Example 1. Bounds on the energy as the angle out of plane at C changes: the methyleneamidogen radical with the three bonds at C in one plane, in 6-31G

The methyleneamidogen radical (CH₂N, SMILES C=[N]), with the three bonds at C in one plane. Its nuclei are fixed at these points, in Å:
C −0.484 0.034 0
N 0.727 −0.052 0
H3 −1.094 0.078 −0.911
H4 −1.094 0.078 0.911
We keep 11 electrons in 20 localized ROHF/6-31G orbitals of the doublet, and freeze 4 core electrons. They are 5 filled, 1 half filled, 4 empty valence and 10 outer. We vary the angle out of plane at C, and find the orbitals anew at each point.

At each point H is the Hamiltonian in those orbitals, defined by its integrals rounded to doubles, and E₀ is its lowest doublet energy, in this finite basis and not the continuum. Energies are in millihartree, measured from −93.37754 hartree. Hartree–Fock means the solution that our iterations reach, which need not be the lowest. Bounds are proved, rounding errors included, and other numbers are only computed. The bounds are rounded outwards, and the windows between them come from the printed numbers. A solve can stop short of its optimum, usually by under 0.1 millihartree, so two solves of the same program can differ slightly.

A lower bound L comes from a semidefinite program that writes H − L as a sum of squares, plus terms that vanish at this electron number and spin. The P, Q and G conditions supply the squares O†O in which O is a sum of terms a_p a_q (P), of terms a†_p a†_q (Q), or of terms a†_p a_q and a constant (G). The T2′ condition supplies (C + u)†(C + u) + (C + v)(C + v)†, whose three-body parts cancel. Here C is a sum of cubic terms a†_p a_q a_r, and u and v are sums of single annihilators. The T1 condition supplies C†C + CC† with C a sum of terms a_p a_q a_r. We take the state with S_z = S, and call cubic terms doublet or quartet as they change S_z by ½ or 3/2. The quartet part of T2′ has no u or v, so it is plain T2. The dual program minimizes the energy over one- and two-electron density matrices that give the vanishing terms a zero mean and no allowed square a negative one. No real state need have these relaxed density matrices. A square's mean is a quadratic form in its coefficients, so each condition says that this form's matrix has no negative eigenvalue. To write it, we normal-order the terms with respect to Hartree–Fock, and count distinct products of spin-orbital operators as orthonormal.

In the tables of lower bounds, each row adds its own conditions to P, Q and G. T2′ there means its doublet part. Some rows restrict the index triples pqr of C, but not u and v. Occupied means filled or half filled in Hartree–Fock, and outer orbitals are the empty ones beyond the valence shells. Before the bound comes the lowest eigenvalue of the added matrix at the relaxed density matrices of P, Q and G (in the last row, of T1 and the T2 quartet at those of T2′), in thousandths. A negative eigenvalue is a violation, and any above −0.05 is shown as 0.

Upper bounds come from selected-CI trial states of up to about a million determinants. For each state we try two or more choices of orbitals and starting point, suggested by a rough solve with the whole T2′ doublet, and keep the most promising. The number in brackets after each upper bound is the state's second-order perturbation correction, which estimates how far the bound is from the truth, unless the search has missed a lower state. Where a second-order correction has too many terms to sum, we estimate it from a random sample of them. After the rough solve, each solve starts near the trial state's density matrices or from an earlier solution, so a relaxed value that hardly affects the lower bound can stay too close to the trial state's.

To gauge the correlation, we look at some of the strongest pair excitations, which move both electrons of a filled orbital i to an empty one a. Each couples to Hartree–Fock by K = (ia|ia) and lies Δ above it, so mixing in that one alone changes the energy by Δ/2 − √(Δ²/4 + K²). We also test some standard approximations, for the same H, against the bounds, and round them towards the bounds. The Hartree–Fock and coupled-cluster equations have several solutions, and we give the ones that our iterations reach. Our Hartree–Fock solution need not be the lowest, and the approximations' errors depend on it. A leading U means that the method starts from unrestricted Hartree–Fock. Such a method mixes spins, so it may describe a lower state of another spin. We seek an unrestricted Hartree–Fock solution from ten random starts, go on with the most promising, and give it wherever it converges to more than 0.1 below the restricted one. We discard a search that doesn't converge, even if it has already gone far lower.

At 0°.
Hartree–Fock gives 0.0, and unrestricted −9.2 with ⟨S²⟩ = 0.95.
Pair excitations: π(C–N) → π*(C–N) has K = 160 and Δ = 741, which give −33.1; σ(C–H3) → σ*(C–H3) has K = 150 and Δ = 1806, which give −12.4.
Approximations: MP2 −174.8, CCSD −197.8, CCSD(T) −203.0, UMP2 −165.9, UCCSD −197.9, UCCSD(T) −202.7.
The trial state has the natural occupations …, 1.96, 1.91, 1.00, 0.09, 0.03, …, and gives E₀ ≤ −203.7 (−0.22).
conditions | T2′ triples | lowest eigenvalue | E₀ ≥ | window
P, Q and G alone | 0 | – | −257.4 | 53.7
T1 | – | −11.5 | −241.8 | 38.1
T2′ with q and r occupied | 720 | −14.2 | −237.0 | 33.3
T2′ with q or r occupied | 4080 | −21.2 | −211.0 | 7.3
T2′ with no outer index | 1000 | −18.8 | −241.2 | 37.5
T2′ in full | 8000 | −28.3 | −205.6 | 1.9
T2′, T1 and the T2 quartet | – | −0.1 | −205.6 | 1.9
Too high: MP2 by at least 28.9, CCSD by at least 5.9, CCSD(T) by at least 0.7, UMP2 by at least 37.8, UCCSD by at least 5.8 and UCCSD(T) by at least 1.0.

At 8°, where the nuclei that differ from the full geometry above are at H3 −1.044 0.31 −0.902; H4 −1.044 0.31 0.902.
Hartree–Fock gives 7.2, and unrestricted −2.9 with ⟨S²⟩ = 0.98.
Pair excitations: π(C–N) → π*(C–N) has K = 161 and Δ = 740, which give −33.5; σ(C–H4) → σ*(C–H4) has K = 150 and Δ = 1797, which give −12.4.
Approximations: MP2 −168.6, CCSD −191.8, CCSD(T) −197.1, UMP2 −158.2, UCCSD −191.9, UCCSD(T) −196.7.
The trial state has the natural occupations …, 1.96, 1.90, 1.00, 0.09, 0.03, …, and gives E₀ ≤ −197.7 (−0.27).
conditions | T2′ triples | lowest eigenvalue | E₀ ≥ | window
P, Q and G alone | 0 | – | −251.9 | 54.2
T1 | – | −11.4 | −236.2 | 38.5
T2′ with q and r occupied | 720 | −14.3 | −231.6 | 33.9
T2′ with q or r occupied | 4080 | −21.3 | −205.3 | 7.6
T2′ with no outer index | 1000 | −18.9 | −235.6 | 37.9
T2′ in full | 8000 | −28.5 | −199.7 | 2.0
T2′, T1 and the T2 quartet | – | −0.1 | −199.7 | 2.0
Too high: MP2 by at least 29.1, CCSD by at least 5.9, CCSD(T) by at least 0.6, UMP2 by at least 39.5, UCCSD by at least 5.8 and UCCSD(T) by at least 1.0.

At 16°, where the nuclei that differ from the full geometry above are at H3 −0.932 0.52 −0.876; H4 −0.932 0.52 0.876.
Hartree–Fock gives 28.9, and unrestricted 15.8 with ⟨S²⟩ = 1.06.
Pair excitations: π(C–N) → π*(C–N) has K = 164 and Δ = 737, which give −34.8; σ(C–H4) → σ*(C–H4) has K = 149 and Δ = 1770, which give −12.5.
Approximations: MP2 −149.9, CCSD −173.6, CCSD(T) −179.2, UMP2 −135.6, UCCSD −173.6, UCCSD(T) −178.6.
The trial state has the natural occupations …, 1.96, 1.89, 1.00, 0.10, 0.03, …, and gives E₀ ≤ −179.8 (−0.33).
conditions | T2′ triples | lowest eigenvalue | E₀ ≥ | window
P, Q and G alone | 0 | – | −234.8 | 55.0
T1 | – | −11.1 | −219.0 | 39.2
T2′ with q and r occupied | 720 | −15.3 | −214.9 | 35.1
T2′ with q or r occupied | 4080 | −21.1 | −187.7 | 7.9
T2′ with no outer index | 1000 | −19.3 | −218.3 | 38.5
T2′ in full | 8000 | −29.2 | −181.9 | 2.1
T2′, T1 and the T2 quartet | – | −0.2 | −181.9 | 2.1
Too high: MP2 by at least 29.9, CCSD by at least 6.2, CCSD(T) by at least 0.6, UMP2 by at least 44.2, UCCSD by at least 6.2 and UCCSD(T) by at least 1.2.

At 24°, where the nuclei that differ from the full geometry above are at H3 −0.767 0.691 −0.832; H4 −0.767 0.691 0.832.
Hartree–Fock gives 65.9, and unrestricted 48.3 with ⟨S²⟩ = 1.16.
Pair excitations: π(C–N) → π*(C–N) has K = 167 and Δ = 727, which give −36.5; σ(C–H4) → σ*(C–H4) has K = 148 and Δ = 1734, which give −12.5.
Approximations: MP2 −117.8, CCSD −141.4, CCSD(T) −147.7, UMP2 −99.2, UCCSD −141.6, UCCSD(T) −146.9.
The trial state has the natural occupations …, 1.96, 1.88, 1.00, 0.12, 0.03, …, and gives E₀ ≤ −148.4 (−0.33).
conditions | T2′ triples | lowest eigenvalue | E₀ ≥ | window
P, Q and G alone | 0 | – | −204.5 | 56.1
T1 | – | −11.0 | −188.4 | 40.0
T2′ with q and r occupied | 720 | −16.9 | −185.4 | 37.0
T2′ with q or r occupied | 4080 | −23.0 | −156.9 | 8.5
T2′ with no outer index | 1000 | −20.2 | −187.5 | 39.1
T2′ in full | 8000 | −30.4 | −150.6 | 2.2
T2′, T1 and the T2 quartet | – | −0.2 | −150.6 | 2.2
Too high: MP2 by at least 30.6, CCSD by at least 7.0, CCSD(T) by at least 0.7, UMP2 by at least 49.2, UCCSD by at least 6.8 and UCCSD(T) by at least 1.5.

At 32°, where the nuclei that differ from the full geometry above are at H3 −0.561 0.809 −0.772; H4 −0.561 0.809 0.772.
Hartree–Fock gives 119.4, and unrestricted 98.6 with ⟨S²⟩ = 1.23.
Pair excitations: π(C–N) → π*(C–N) has K = 169 and Δ = 706, which give −38.4; σ(C–H3) → σ*(C–H3) has K = 146 and Δ = 1700, which give −12.4.
Approximations: MP2 −70.0, CCSD −92.6, CCSD(T) −99.6, UMP2 −48.5, UCCSD −93.0, UCCSD(T) −98.6.
The trial state has the natural occupations …, 1.96, 1.87, 1.00, 0.13, 0.03, …, and gives E₀ ≤ −100.5 (−0.37).
conditions | T2′ triples | lowest eigenvalue | E₀ ≥ | window
P, Q and G alone | 0 | – | −158.9 | 58.4
T1 | – | −11.8 | −141.9 | 41.4
T2′ with q and r occupied | 720 | −19.2 | −140.7 | 40.2
T2′ with q or r occupied | 4080 | −26.0 | −109.8 | 9.3
T2′ with no outer index | 1000 | −21.9 | −140.8 | 40.3
T2′ in full | 8000 | −32.5 | −102.9 | 2.4
T2′, T1 and the T2 quartet | – | −0.2 | −102.9 | 2.4
Too high: MP2 by at least 30.5, CCSD by at least 7.9, CCSD(T) by at least 0.9, UMP2 by at least 52.0, UCCSD by at least 7.5 and UCCSD(T) by at least 1.9.

At 40°, where the nuclei that differ from the full geometry above are at H3 −0.33 0.867 −0.698; H4 −0.33 0.867 0.698.
Hartree–Fock gives 189.4, and unrestricted 172.9 with ⟨S²⟩ = 1.21.
Pair excitations: σ′(C–N) → π*(C–N) has K = 129 and Δ = 881, which give −18.5; σ(N–C–H3) → σ*(C–H3) has K = 135 and Δ = 1680, which give −10.8.
Approximations: MP2 −5.1, CCSD −24.8, CCSD(T) −32.8, UMP2 16.7, UCCSD −25.5, UCCSD(T) −31.7.
The trial state has the natural occupations …, 1.95, 1.88, 1.00, 0.12, 0.03, …, and gives E₀ ≤ −33.8 (−0.43).
conditions | T2′ triples | lowest eigenvalue | E₀ ≥ | window
P, Q and G alone | 0 | – | −97.7 | 63.9
T1 | – | −15.3 | −78.6 | 44.8
T2′ with q and r occupied | 720 | −22.1 | −80.6 | 46.8
T2′ with q or r occupied | 4080 | −30.3 | −44.8 | 11.0
T2′ with no outer index | 1000 | −27.9 | −76.9 | 43.1
T2′ in full | 8000 | −39.5 | −36.4 | 2.6
T2′, T1 and the T2 quartet | – | −0.2 | −36.4 | 2.6
Too high: MP2 by at least 28.7, CCSD by at least 9.0, CCSD(T) by at least 1.0, UMP2 by at least 50.5, UCCSD by at least 8.3 and UCCSD(T) by at least 2.1.

The best bounds put the energy relative to 0° in these intervals.
point | at least | at most
8° | 4.0 | 7.9
16° | 21.8 | 25.8
24° | 53.1 | 57.2
32° | 100.8 | 105.1
40° | 167.3 | 171.8
They prove that 0° is the lowest of these points.

Example 2. Bounds on the energy as the distance changes: BeSe⁻ at 1.98 Å (doublet), in cc-pVDZ

The definitions and methods carry over from above, with every symbol now referring to this example.

BeSe⁻, with its nuclei 1.98 Å apart along z. We keep 9 electrons in 26 localized ROHF/cc-pVDZ orbitals of the doublet, and freeze 30 core electrons. They are 4 filled, 1 half filled, 3 empty valence and 18 outer. We vary the distance, and find the orbitals anew at each point.

Energies are in millihartree, measured from −2414.49184 hartree.

The charge is the net charge of Se, from intrinsic atomic orbitals (built on a minimal ANO-RCC basis, with the valence p shell on Be), with each outer orbital counted on its own atom.

Our Hartree–Fock solution need not be the lowest, and the approximations' errors depend on it.

At 1.74 Å.
Hartree–Fock gives 19.8, and unrestricted 18.7 with ⟨S²⟩ = 0.77.
Pair excitations: πy(Be–Se) → πy*(Be–Se) has K = 50 and Δ = 682, which give −3.6; πx(Be–Se) → outer dxy(Se) has K = 59 and Δ = 1670, which give −2.1.
Approximations: MP2 −119.7, CCSD −134.9, CCSD(T) −140.6, UMP2 −120.1, UCCSD −134.9, UCCSD(T) −140.6.
The trial state has the natural occupations …, 1.93, 1.93, 0.99, 0.05, 0.05, … and the charge −0.36, and gives E₀ ≤ −141.3 (−0.30).
conditions | T2′ triples | lowest eigenvalue | E₀ ≥ | window | relaxed charge
P, Q and G alone | 0 | – | −183.7 | 42.4 | −0.32
T1 | – | −12.6 | −177.8 | 36.5 | −0.32
T2′ with p occupied | 3380 | −27.0 | −166.6 | 25.3 | −0.32
T2′ with at most one outer index | 3968 | −18.9 | −153.9 | 12.6 | −0.35
T2′ in full | 17576 | −30.5 | −143.2 | 1.9 | −0.36
T2′, T1 and the T2 quartet | – | 0 | −143.2 | 1.9 | −0.36
Too high: MP2 by at least 21.6, CCSD by at least 6.4, CCSD(T) by at least 0.7, UMP2 by at least 21.2, UCCSD by at least 6.4 and UCCSD(T) by at least 0.7.

At 1.98 Å.
Hartree–Fock gives 0.0, and unrestricted −1.1 with ⟨S²⟩ = 0.77.
Pair excitations: σ(Be–Se) → σ*(Be–Se) has K = 67 and Δ = 1406, which give −3.2; πy(Be–Se) → πy*(Be–Se) has K = 43 and Δ = 652, which give −2.8.
Approximations: MP2 −140.7, CCSD −156.2, CCSD(T) −162.8, UMP2 −141.2, UCCSD −156.2, UCCSD(T) −162.7.
The trial state has the natural occupations …, 1.93, 1.93, 0.99, 0.05, 0.05, … and the charge −0.48, and gives E₀ ≤ −163.7 (−0.33).
conditions | T2′ triples | lowest eigenvalue | E₀ ≥ | window | relaxed charge
P, Q and G alone | 0 | – | −208.1 | 44.4 | −0.43
T1 | – | −14.6 | −202.2 | 38.5 | −0.42
T2′ with p occupied | 3380 | −32.2 | −191.4 | 27.7 | −0.43
T2′ with at most one outer index | 3968 | −24.4 | −176.9 | 13.2 | −0.46
T2′ in full | 17576 | −36.6 | −165.8 | 2.1 | −0.47
T2′, T1 and the T2 quartet | – | 0 | −165.8 | 2.1 | −0.47
Too high: MP2 by at least 23.0, CCSD by at least 7.5, CCSD(T) by at least 0.9, UMP2 by at least 22.5, UCCSD by at least 7.5 and UCCSD(T) by at least 1.0.

At 2.25 Å.
Hartree–Fock gives 21.1, and unrestricted 19.7 with ⟨S²⟩ = 0.76.
Pair excitations: σ(Be–Se) → σ*(Be–Se) has K = 73 and Δ = 1038, which give −5.1; px(Se) → outer dxy(Se) has K = 62 and Δ = 1608, which give −2.4.
Approximations: MP2 −120.9, CCSD −137.2, CCSD(T) −145.1, UMP2 −121.5, UCCSD −137.3, UCCSD(T) −145.1.
The trial state has the natural occupations …, 1.92, 1.91, 1.00, 0.06, 0.06, … and the charge −0.57, and gives E₀ ≤ −146.4 (−0.38).
conditions | T2′ triples | lowest eigenvalue | E₀ ≥ | window | relaxed charge
P, Q and G alone | 0 | – | −193.6 | 47.2 | −0.51
T1 | – | −16.4 | −187.9 | 41.5 | −0.50
T2′ with p occupied | 3380 | −40.1 | −177.1 | 30.7 | −0.51
T2′ with at most one outer index | 3968 | −32.4 | −160.4 | 14.0 | −0.55
T2′ in full | 17576 | −45.6 | −148.9 | 2.5 | −0.56
T2′, T1 and the T2 quartet | – | 0 | −148.9 | 2.5 | −0.56
Too high: MP2 by at least 25.5, CCSD by at least 9.2, CCSD(T) by at least 1.3, UMP2 by at least 24.9, UCCSD by at least 9.1 and UCCSD(T) by at least 1.3.

At 2.60 Å.
Hartree–Fock gives 66.1, and unrestricted 58.4 with ⟨S²⟩ = 0.85.
Pair excitations: σ(Be–Se) → σ*(Be–Se) has K = 73 and Δ = 694, which give −7.6; py(Se) → outer dxy(Se) has K = 64 and Δ = 1587, which give −2.6.
Approximations: MP2 −77.7, CCSD −98.1, CCSD(T) −107.1, UMP2 −73.9, UCCSD −99.5, UCCSD(T) −106.7.
The trial state has the natural occupations …, 1.92, 1.87, 1.00, 0.07, 0.07, … and the charge −0.65, and gives E₀ ≤ −108.8 (−0.41).
conditions | T2′ triples | lowest eigenvalue | E₀ ≥ | window | relaxed charge
P, Q and G alone | 0 | – | −161.3 | 52.5 | −0.55
T1 | – | −16.7 | −155.8 | 47.0 | −0.54
T2′ with p occupied | 3380 | −53.0 | −143.5 | 34.7 | −0.57
T2′ with at most one outer index | 3968 | −48.8 | −124.3 | 15.5 | −0.62
T2′ in full | 17576 | −59.6 | −112.1 | 3.3 | −0.63
T2′, T1 and the T2 quartet | – | −0.4 | −112.1 | 3.3 | −0.63
Too high: MP2 by at least 31.1, CCSD by at least 10.7, CCSD(T) by at least 1.7, UMP2 by at least 34.9, UCCSD by at least 9.3 and UCCSD(T) by at least 2.1.

At 3.05 Å.
Hartree–Fock gives 89.7, and unrestricted 75.8 with ⟨S²⟩ = 1.07.
Pair excitations: s(Be) → px(Be) has K = 69 and Δ = 334, which give −13.7; s(Be) → pz(Be) has K = 59 and Δ = 468, which give −7.3.
Approximations: MP2 −37.3, CCSD −69.0, CCSD(T) −73.0, UMP2 −38.4, UCCSD −74.2, UCCSD(T) −77.4.
The trial state has the natural occupations …, 1.94, 1.83, 0.99, 0.07, 0.07, … and the charge −0.63, and gives E₀ ≤ −78.3 (−0.13).
conditions | T2′ triples | lowest eigenvalue | E₀ ≥ | window | relaxed charge
P, Q and G alone | 0 | – | −134.2 | 55.9 | −0.59
T1 | – | −20.1 | −129.3 | 51.0 | −0.59
T2′ with p occupied | 3380 | −57.8 | −115.1 | 36.8 | −0.60
T2′ with at most one outer index | 3968 | −60.2 | −95.5 | 17.2 | −0.64
T2′ in full | 17576 | −66.7 | −82.5 | 4.2 | −0.64
T2′, T1 and the T2 quartet | – | −1.5 | −82.5 | 4.2 | −0.64
Too high: MP2 by at least 41.0, CCSD by at least 9.3, CCSD(T) by at least 5.3, UMP2 by at least 39.9, UCCSD by at least 4.1 and UCCSD(T) by at least 0.9.

At 3.60 Å.
Hartree–Fock gives 98.0, and unrestricted 86.7 with ⟨S²⟩ = 0.98.
Pair excitations: s(Be) → py(Be) has K = 72 and Δ = 310, which give −15.9; s(Be) → pz(Be) has K = 66 and Δ = 381, which give −11.1.
Approximations: MP2 −23.4, CCSD −54.8, CCSD(T) −56.8, UMP2 −26.1, UCCSD −62.2, UCCSD(T) −64.5.
The trial state has the natural occupations …, 1.95, 1.83, 0.99, 0.07, 0.07, … and the charge −0.78, and gives E₀ ≤ −65.2 (−0.06).
conditions | T2′ triples | lowest eigenvalue | E₀ ≥ | window | relaxed charge
P, Q and G alone | 0 | – | −117.8 | 52.6 | −0.68
T1 | – | −23.7 | −113.2 | 48.0 | −0.68
T2′ with p occupied | 3380 | −56.4 | −99.1 | 33.9 | −0.69
T2′ with at most one outer index | 3968 | −63.8 | −81.1 | 15.9 | −0.73
T2′ in full | 17576 | −68.9 | −68.5 | 3.3 | −0.75
T2′, T1 and the T2 quartet | – | −2.4 | −68.5 | 3.3 | −0.75
Too high: MP2 by at least 41.8, CCSD by at least 10.4, CCSD(T) by at least 8.4, UMP2 by at least 39.1, UCCSD by at least 3.0 and UCCSD(T) by at least 0.7.

At 4.30 Å.
Hartree–Fock gives 103.5. Our unrestricted search doesn't converge to a solution more than 0.1 lower here, so we discard it, however low it has gone.
Pair excitations: s(Be) → py(Be) has K = 73 and Δ = 302, which give −16.7; s(Be) → pz(Be) has K = 70 and Δ = 336, which give −14.0.
Approximations: MP2 −15.6, CCSD −47.5, CCSD(T) −48.7.
The trial state has the natural occupations …, 1.95, 1.82, 1.00, 0.06, 0.06, … and the charge −0.90, and gives E₀ ≤ −54.7 (−0.02).
conditions | T2′ triples | lowest eigenvalue | E₀ ≥ | window | relaxed charge
P, Q and G alone | 0 | – | −107.8 | 53.1 | −0.72
T1 | – | −27.1 | −103.5 | 48.8 | −0.73
T2′ with p occupied | 3380 | −54.6 | −89.8 | 35.1 | −0.73
T2′ with at most one outer index | 3968 | −60.1 | −72.1 | 17.4 | −0.77
T2′ in full | 17576 | −65.3 | −59.1 | 4.4 | −0.80
T2′, T1 and the T2 quartet | – | −3.3 | −59.0 | 4.3 | −0.81
Too high: MP2 by at least 39.1, CCSD by at least 7.2 and CCSD(T) by at least 6.0.

The best bounds put the energy relative to 1.98 Å in these intervals.
point | at least | at most
1.74 Å | 20.5 | 24.5
2.25 Å | 14.8 | 19.4
2.60 Å | 51.6 | 57.0
3.05 Å | 81.2 | 87.5
3.60 Å | 95.2 | 100.6
4.30 Å | 104.7 | 111.1
They prove that 1.98 Å is the lowest of these points.